Twelve impenetrable particles of unequal masses

Point particles of masses 4, 3, 3, 3, 3, 2, 3, 4, 6, 2, 4 and 4 keep that order in a hard box of length 1. H = −Σ(1/mᵢ)∂ᵢ², and ψ vanishes at every contact, so this is a billiard in a 12-simplex. Bound its ground energy E, in units of π².

Bounds are rounded outwards (lower ones down, upper ones up). Percentages come from the printed bounds.

Equal masses m are free fermions with E = 650/m, and adding mass lowers E, so 325/3 ≤ E ≤ 325.

Let s₀, …, s₁₂ be the gaps. Their product φ is positive, and its local energy Hφ/φ, whose minimum is a lower bound (Barta), is 1/(2s₀s₁) + 2/(3s₁s₂) + 2/(3s₂s₃) + 2/(3s₃s₄) + 2/(3s₄s₅) + 1/(s₅s₆) + 2/(3s₆s₇) + 1/(2s₇s₈) + 1/(3s₈s₉) + 1/(s₉s₁₀) + 1/(2s₁₀s₁₁) + 1/(2s₁₁s₁₂). Apply AM–GM with the weights (7, 5, 6, 6, 5, 7, 5, 6, 4, 8, 4, 7)/70. The resulting monomial is least at s = (7, 12, 11, 12, 11, 12, 12, 11, 10, 12, 12, 11, 7)/140, so π²E ≥ 8×70³/(7¹⁴·10¹⁰·11⁴⁴·12⁷²·14⁷·15¹⁵·16¹²·18¹²·24¹⁰·28¹⁴)^(1/70), or E ≥ 123.8.

Dropping the kinetic energy of every (k + 1)-th particle turns it into a wall that may stand anywhere. A block between walls costs e/length², and by Hölder the blocks together cost at least (Σ∛e)³. Unequal blocks are triangles and tetrahedra, certified by finite elements. Their e and all cube roots are rounded down.

k | frozen particles | blocks' masses and e | cost
1 | 1, 3, 5, 7, 9, 11 | (3) 1/3; (3) 1/3; (2) 1/2; (4) 1/4; (2) 1/2; (4) 1/4 | (0.693 + 0.693 + 0.793 + 0.629 + 0.793 + 0.629)³ ≥ 75.68
1 | 2, 4, 6, 8, 10, 12 | (4) 1/4; (3) 1/3; (3) 1/3; (3) 1/3; (6) 1/6; (4) 1/4 | (0.629 + 0.693 + 0.693 + 0.693 + 0.550 + 0.629)³ ≥ 58.72
2 | 1, 4, 7, 10 | (3, 3) 5/3; (3, 2) 2.062; (4, 6) 1.031; (4, 4) 5/4 | (1.185 + 1.272 + 1.010 + 1.077)³ ≥ 93.82
2 | 2, 5, 8, 11 | (4) 1/4; (3, 3) 5/3; (2, 3) 2.062; (6, 2) 1.555; (4) 1/4 | (0.629 + 1.185 + 1.272 + 1.158 + 0.629)³ ≥ 115.7
2 | 3, 6, 9, 12 | (4, 3) 1.450; (3, 3) 5/3; (3, 4) 1.450; (2, 4) 1.821 | (1.131 + 1.185 + 1.131 + 1.221)³ ≥ 101.7
3 | 1, 5, 9 | (3, 3, 3) 14/3; (2, 3, 4) 4.953; (2, 4, 4) 4.581 | (1.671 + 1.704 + 1.660)³ ≥ 127.6
3 | 2, 6, 10 | (4) 1/4; (3, 3, 3) 14/3; (3, 4, 6) 3.419; (4, 4) 5/4 | (0.629 + 1.671 + 1.506 + 1.077)³ ≥ 116.4
3 | 3, 7, 11 | (4, 3) 1.450; (3, 3, 2) 5.427; (4, 6, 2) 4.173; (4) 1/4 | (1.131 + 1.757 + 1.609 + 0.629)³ ≥ 134.6
3 | 4, 8, 12 | (4, 3, 3) 4.237; (3, 2, 3) 5.325; (6, 2, 4) 3.962 | (1.618 + 1.746 + 1.582)³ ≥ 120.9

Each particle moves in k of its k + 1 rows, so E ≥ 75.68 + 58.72 ≥ 134.4, E ≥ (93.82 + 115.7 + 101.7)/2 ≥ 155.6 and E ≥ (127.6 + 116.4 + 134.6 + 120.9)/3 ≥ 166.5. From above, try Πsᵃ, with a power a for each gap.

gap | adjacent Σ1/m | a | Σ(1/m)/(2a − 1) | mean s
s₀ | 1/4 | 5/4 | 1/6 | 3.5/51.5 = 0.068
s₁ | 1/4 + 1/3 = 7/12 | 3/2 | 7/24 | 4/51.5 = 0.078
s₂ | 1/3 + 1/3 = 2/3 | 3/2 | 1/3 | 4/51.5 = 0.078
s₃ | 1/3 + 1/3 = 2/3 | 3/2 | 1/3 | 4/51.5 = 0.078
s₄ | 1/3 + 1/3 = 2/3 | 3/2 | 1/3 | 4/51.5 = 0.078
s₅ | 1/3 + 1/2 = 5/6 | 7/4 | 1/3 | 4.5/51.5 = 0.087
s₆ | 1/2 + 1/3 = 5/6 | 7/4 | 1/3 | 4.5/51.5 = 0.087
s₇ | 1/3 + 1/4 = 7/12 | 3/2 | 7/24 | 4/51.5 = 0.078
s₈ | 1/4 + 1/6 = 5/12 | 5/4 | 5/18 | 3.5/51.5 = 0.068
s₉ | 1/6 + 1/2 = 2/3 | 3/2 | 1/3 | 4/51.5 = 0.078
s₁₀ | 1/2 + 1/4 = 3/4 | 3/2 | 3/8 | 4/51.5 = 0.078
s₁₁ | 1/4 + 1/4 = 1/2 | 3/2 | 1/4 | 4/51.5 = 0.078
s₁₂ | 1/4 | 5/4 | 1/6 | 3.5/51.5 = 0.068

With Σ(2a + 1) = 51.5 and the fourth column's sum, Dirichlet's integral gives π²E ≤ 50.5×49.5×(275/72)/4. A polynomial factor improves on it:

degree | terms | E ≤ | excess over 166.5 | time
0 | 1 | 241.9 | 45% | 8 ms
1 | 13 | 238.2 | 43% | 9 ms
2 | 91 | 222.7 | 34% | 30 ms
3 | 455 | 217.9 | 31% | 0.8 s

So 166.5 ≤ E ≤ 217.9, where the lower bound is that of k = 3. The last trial state has the mean gaps (0.059, 0.077, 0.081, 0.081, 0.081, 0.088, 0.088, 0.078, 0.070, 0.081, 0.083, 0.074, 0.059).